Delsarte–Yudin bounds for 7 particles on the sphere S³ with the dome-shaped repulsion max(0, 1 − (r/1.7)²)²

N = 7 classical particles lie on the unit sphere in ℝ⁴, and r is the chord between two. The energy E sums max(0, 1 − (r/1.7)²)² over all 21 pairs, and E₀ is its minimum. Particles may coincide.

Bounds are rounded outwards (lower ones down, upper ones up). Gaps and the slack on the trial come from the printed bounds.

Write max(0, 1 − (r/1.7)²)² as f(t), with t = x·y = 1 − r²/2. The zonal polynomials of S³ are P₁ = t, P₂ = (4t² − 1)/3, P₃ = 2t³ − t, P₄ = (16t⁴ − 12t² + 1)/5, P₅ = (16t⁵ − 16t³ + 3t)/3, … By the addition theorem, each structure factor S_k = 1 + (2/7) Σ_pairs P_k(t) is a sum of squares. For h = Σ c_k P_k,
E = 24.5 c₀ − 3.5 h(1) + Σ_pairs (f − h) + 3.5 Σ_(k≥1) c_k S_k,
so E₀ ≥ 24.5 c₀ − 3.5 h(1) if h ≤ f and c₁, c₂, … ≥ 0. Numerically f = 0.207 + 0.452 P₁ + 0.318 P₂ + 0.0429 P₃ − 0.0298 P₄ + 0.0105 P₅ + 0.00405 P₆ + … The negative P₄ term rules out h = f.

Linear programs find h, and interval arithmetic proves h ≤ f. The dual optimum (uncertified) gives a particle w partners at each contact point t, and its first negative S_k shows the least degree worth trying next.
degree | t (w) with w ≥ 0.01 | f(t) | lower bound | next S_k ≤ −0.002 (k ≤ 20) | seconds
1 | −0.167 (6) | 0.037 | 0.779 | S₂ = −0.78 | 0.06
2 | −1 (0.74), −0.05 (5.3) | 0, 0.075 | 1.376 | – | 0.07

The best of 300 descents has, numerically, 2 kinds of site (6 + 1). Its pairs lie at t = −0.952 (×3), −0.155 (×6), 0.024 (×12), where f = 0, 0.04035, 0.1053 (at the unrounded t). Its S_k start 0.00073, 0.093, 0.51, 2.5, 0.40, 0.73. Its verified energy gives 1.376 ≤ E₀ ≤ 1.506. Relative to the upper bound, the gap is 48% at degree 1 and 8.6% at 2.

A short certificate is exactly
h = 0.1729 + 0.41 P₁ + 0.237 P₂,
with h ≤ f proved on 9 subintervals. It has h(1) = 0.8199 against f(1) = 1, so E₀ ≥ 1.366. Its slack on the trial is 0.140. From unrounded values, the S_k supply 56.3% of that, including S₂ (55.5%). The table shares out the rest, assigning the trial's pairs to the nearest local minimum of f − h.
t | P₁, P₂ | f | h | pairs | share of slack
−1 | −1, 1 | 0 | −0.0001 | 3 | 21.5%
−0.05 | −0.05, −0.33 | 0.0747 | 0.0742 | 18 | 22.2%

The same h gives E₀ ≥ 0.08645N² − 0.40995N for every N.
N | lower | upper
5 | 0.1115 | 0.1822
6 | 0.652 | 0.795
7 | 1.366 | 1.506
8 | 2.2532 | 2.2762
9 | 3.312 | 3.638